Bose–Hubbard model on the diamond lattice at filling 3/2

Each site of the infinite diamond lattice holds any number of bosons, n = b†b. A site has 4 neighbours.
H = −Σ_⟨ij⟩ K_ij + Σ u_i, with K_ij = b_i†b_j + h.c. and u = 10n(n − 1).
Bound e, the lowest energy per site at mean density ⟨n⟩ = 3/2.

Bounds and percentage ranges are rounded outwards (lower ends down, upper ends up). Gaps and other percentages come from the printed numbers.

Anderson's bound writes H as a sum of overlapping cluster Hamiltonians h, each at least its lowest level. A chemical potential handles the density: replacing u by v = u − 14n shifts e by −21. Each h conserves N = Σ n, so small N can be diagonalized (levels at or near the minimum are rounded down, to certified floors). For the tail of large N, h is bounded by a sum of one-site floors, since ±K_ij ≤ n_i + n_j.
A bond has h = −K₁₂ + ¼(v₁ + v₂). On |2, 1⟩, |3, 0⟩ (symmetrized) it is [−15/2, −√3; −√3, 9/2]. For N = 0…4 the lowest levels are 0, −4.5, −7.702, −7.745, −5.811. For whole n the floor is 2.5n² − 7n ≥ 5n − 14 on each end, so h ≥ 5N − 28, which is at least −3 from N = 5 on. So e ≥ 21 + 2 × (−7.745) ≥ 5.510.

For the star of bonds around a site, let h be 0.57u − 10.53n at the centre, plus the mean of 0.43u − 7.7n − 2K over its 4 neighbours. For N = 0…12 the lowest levels are 0, −10.645, −13.22, −15.513, −17.561, −19.325, −20.327, −20.7211, −20.718, −20.328, −19.415, −17.831, −15.78. For whole n the floor is 5.7n² − 18.23n ≥ 2n − 17.66 on the centre and 1.075n² − 3.5n ≥ 2n − 6.825 on each of 4 tips, so h ≥ 2N − 44.96, which is at least −18.96 from N = 13 on. The stars add up to H with u replaced by u − 18.23n, so e ≥ 27.345 − 20.7211 ≥ 6.623.

Trial states bound e from above. The best Gutzwiller product of one-site states that was found has probabilities P(0), P(1), … ≈ 0.012, 0.502, 0.460, 0.026, <0.001, … with |⟨b⟩| = 0.95. From its unrounded amplitudes, on-site energy 10.783 and hopping −3.629 give e ≤ 7.154. Products of clusters of 2 sites, holding 1/4 of the bonds, give 7.110. Those of 4 sites, holding 3/8 of the bonds, give 7.086.

In the table, a cluster's bonds first have equal weights within a class, each with its share of its ends. Then each u, n and bond gets its own weight. The chemical potential is optimized for every entry. Sectors up to the listed N are certified one by one, on symmetric states, which hold the lowest level by Perron–Frobenius. A double star is a bond and every bond that touches it. Gaps from the reweighted bounds to 7.086 are relative to T = 3.68, the size of the hopping energy in the cluster product.
clusters | sites | N ≤ | states in the largest sector | e ≥ (equal) | e ≥ (reweighted) | gap | seconds
bonds | 2 | 24 | 13 | 5.510 | 5.510 | 43% | 0.08
stars | 5 | 13 | 194 | 6.617 | 6.625 | 13% | 0.3
hexagons | 6 | 15 | 1353 | 6.504 | 6.504 | 16% | 0.3
double stars | 8 | 19 | 20449 | 6.676 | 6.726 | 9.8% | 5

Once averaged over the lattice's symmetries, a state has the same ⟨n⟩, ⟨u⟩ and ⟨K⟩ throughout each class, and reweighting exploits that. The optimum of the equally weighted double stars has these uncertified averages:
part | averages | its best share of the class's u or K
α: 2 sites of degree 4 | ⟨n⟩ = 1.50, ⟨u⟩ = 10.78 | 0.70
β: 6 sites of degree 1 | ⟨n⟩ = 1.50, ⟨u⟩ = 10.58 | 0.30
1 bond α–α | ⟨K⟩ = 1.76 | 0.28
6 bonds α–β | ⟨K⟩ = 2.05 | 0.72
After reweighting, ⟨u⟩ = 10.70 on sites and ⟨K⟩ = 1.99 on bonds. Leaving the weights of n, of u or of the bonds unoptimized gives 6.708, 6.703 or 6.683. With all weights free, also making equivalent sites agree on every P(n) up to n = 5 adds nothing visible. At the reweighted optimum (6.726) the 8-site cluster has N = 12, and P(n) ≈ 0.012, 0.498, 0.468, 0.022, <0.001, … on a site of degree 4, against 0.013, 0.501, 0.461, 0.025, <0.001, … in the cluster product. Thus 6.726 ≤ e ≤ 7.086, and the Gutzwiller bound is too high by 1.8% to 12% of T.

With the hopping scaled by s, using reweighted stars:
s | e ≥ | Gutzwiller e ≤ | its largest |⟨b⟩|
1/4 | 9.316 | 9.448 | 0.78
1/2 | 8.512 | 8.787 | 0.85
3/4 | 7.609 | 8.019 | 0.90
5/4 | 5.574 | 6.209 | 0.99
3/2 | 4.467 | 5.194 | 1.02
2 | 2.120 | 3.003 | 1.07
As e is concave in s, the true hopping energy at s = 1 is at least (2.12 − 7.086)/1 = −4.966 and at most (7.086 − 9.316)/0.75 < −2.973.